A lower bound from overlapping impurity models for a 12-site piece of the triangular lattice in the Hubbard model

The sites, with one orbital each, lie on a triangular grid:

   1
 2   3   4
       5   6   7   8
             9  10  11
                  12

The 19 nearest-neighbour bonds are 1–2–…–8, 9–10–11–12, 1–3, 3–5, 4–6, 6–9, 7–9, 7–10, 8–10, 8–11 and 10–12. The Hamiltonian is H = −t Σ hᵢⱼ + U Σ nᵢ↑nᵢ↓, where hᵢⱼ = Σσ (c†ᵢσ cⱼσ + h.c.) hops along a bond. Here t = 1 and U = 3, so energies are in units of t.

We bound E₀, the lowest energy of this finite lattice model with 13 electrons, by writing H as small impurity models plus free electrons.

Bounds are rounded outwards (lower ones down, upper ones up). Gaps and their percentages come from the printed numbers.

The one-electron levels are −3.490, −2.799, −1.772, −1, −0.161, 0.713, 1 (three times), 1.544, 1.804 and 2.162, so 13 free electrons leave an open shell, with one in the three orbitals at 1. The best determinant found gives −6.274 and a Lanczos vector of spin 1/2 over 731,808 determinants gives E₀ ≤ −7.314. The difference, 1.040, serves as the correlation energy.

Let P be the spin-summed density matrix of free electrons at a temperature τ. For τ = 1, the best of seven tried for single sites, the chemical potential is 0.48 and the occupations, each rounded from its full value, are 1.96, 1.93, 1.81, 1.63, 1.31, 0.88, 0.74 (×3), 0.51, 0.42 and 0.31. In P, site i is tied to just one other orbital, its bath fᵢ ∝ Σ Pᵢⱼcⱼ over j ≠ i. Since 3n↑n↓ = 1.5(n − 1)² + 1.5(n − 1), we take from H, for each site, the two-orbital piece 1.5(nᵢ − 1)² − vΣσ(c†ᵢσfᵢσ + h.c.) + a(nᵢ − 1) + b(Σσ f†ᵢσfᵢσ − 1), with fᵢ normalized. What remains has no interaction, and the lowest energies of all the parts add up to a lower bound, although the fᵢ overlap. A piece's lowest energy is taken over all electron numbers. Below, fᵢ is row i of 100P, rounded and without its smallest entries, for the first of the equivalent sites; v, a and b are tuned; and the slack is the piece's mean in the symmetry-averaged trial state less its bound.

sites | fᵢ ∝ | v | a | b | energy ≥ | slack
1, 2 | 38c₂ + 34c₃ − 5c₄ − 5c₅ − 2c₆ | 0.54 | −0.77 | −0.36 | −0.5827 | 0.133
3 | 34c₁ + 34c₂ + 32c₄ + 32c₅ − 6c₆ − 2c₇ − 2c₉ | 0.78 | −0.67 | −0.64 | −0.9811 | 0.136
4, 5 | 33c₅ + 32c₃ + 32c₆ − 5c₁ − 5c₂ − 5c₉ − 4c₇ − 2c₁₀ | 0.6 | −0.72 | −0.43 | −0.6771 | 0.083
6 | 33c₉ + 32c₄ + 32c₅ + 31c₇ − 6c₃ − 6c₁₀ − 5c₈ − 3c₁₁ − 2c₁ − 2c₂ − 2c₁₂ | 0.63 | −0.77 | −0.46 | −0.7316 | 0.132
7 | 32c₈ + 31c₆ + 31c₉ + 27c₁₀ − 9c₁₁ − 8c₁₂ − 4c₄ − 4c₅ − 2c₃ | 0.71 | −0.65 | −0.57 | −0.8641 | 0.147
8 | 33c₁₁ + 32c₇ + 28c₁₀ − 10c₉ − 9c₁₂ − 5c₆ | 0.64 | −0.87 | −0.45 | −0.7533 | 0.091
9 | 33c₆ + 31c₇ + 31c₁₀ − 10c₈ − 7c₁₁ − 5c₄ − 5c₅ − 3c₁₂ − 2c₃ | 0.58 | −0.74 | −0.4 | −0.6439 | 0.118
10 | 33c₁₂ + 31c₉ + 29c₁₁ + 28c₈ + 27c₇ − 6c₆ − 2c₄ − 2c₅ | 0.87 | −0.65 | −0.77 | −1.1487 | 0.102
11 | 35c₁₂ + 33c₈ + 29c₁₀ − 9c₇ − 7c₉ − 3c₆ | 0.55 | −0.67 | −0.38 | −0.5927 | 0.132
12 | 35c₁₁ + 33c₁₀ − 9c₈ − 8c₇ − 3c₉ − 2c₆ | 0.52 | −0.85 | −0.33 | −0.5606 | 0.126

The 12 pieces add up to at least −8.7956. H's one-body matrix less theirs has eigenvalues e = 0.315, 0.885, 1.080, 1.148, 1.163, 1.168 (three times), 1.169, 1.430, 1.722 and 2.014, and the remainder is Σ e(n − 1) over those orbitals, plus (U/2)(13 − 12) = 1.5. With 13 electrons Σ e(n − 1) is at least −1.745, so E₀ ≥ 1.5 − 1.745 − 8.7956 = −9.0406. The 12 pieces' slacks add up to 1.416, which is 82% of the 1.7266 between this and the upper bound.

With P unrounded, τ sets how far the baths reach. A piece can also be a bond with its baths (orthogonalized to it and each other), any one-body terms and tuned shares of U. Each bound is found and verified in about 0.3 s for sites and 1.4 s for bonds, and gaps are shares of the correlation energy.

τ | neighbours' share of Σ Pᵢⱼ², i ≠ j | E₀ ≥ from 12 sites | gap | E₀ ≥ from 19 bonds | gap
0.1 | 78% | −10.015 | 260% | −8.523 | 116%
0.2 | 82% | −9.638 | 223% | −8.528 | 117%
0.3 | 85% | −9.432 | 204% | −8.501 | 114%
0.5 | 89% | −9.218 | 183% | −8.402 | 105%
0.7 | 93% | −9.113 | 173% | −8.330 | 98%
1 | 96% | −9.012 | 163% | −8.284 | 93%
2 | 99% | −9.024 | 164% | −8.385 | 103%

Without baths, the bounds and gaps are −12.992 (546%) for sites, −11.947 (445%) for bonds, −9.788 (238%) for triples and −8.638 (127%) for connected sets of four. At best, −8.284 ≤ E₀ ≤ −7.314. At other U, the best of those temperatures give:

U | best determinant | E₀ ≤ | τ | E₀ ≥ from sites | gap | τ | E₀ ≥ from bonds | gap
0.5 | −14.2802 | −14.3260 | 0.1 | −14.6024 | 603% | 0.1 | −14.4220 | 210%
1 | −12.552 | −12.734 | 0.7 | −13.365 | 347% | 0.1 | −12.972 | 131%
2 | −9.299 | −9.841 | 1 | −11.007 | 215% | 1 | −10.479 | 118%
4 | −3.800 | −5.125 | 2 | −7.274 | 162% | 1 | −6.389 | 95%
8 | 2.724 | 1.394 | 2 | −1.685 | 232% | 2 | −0.380 | 133%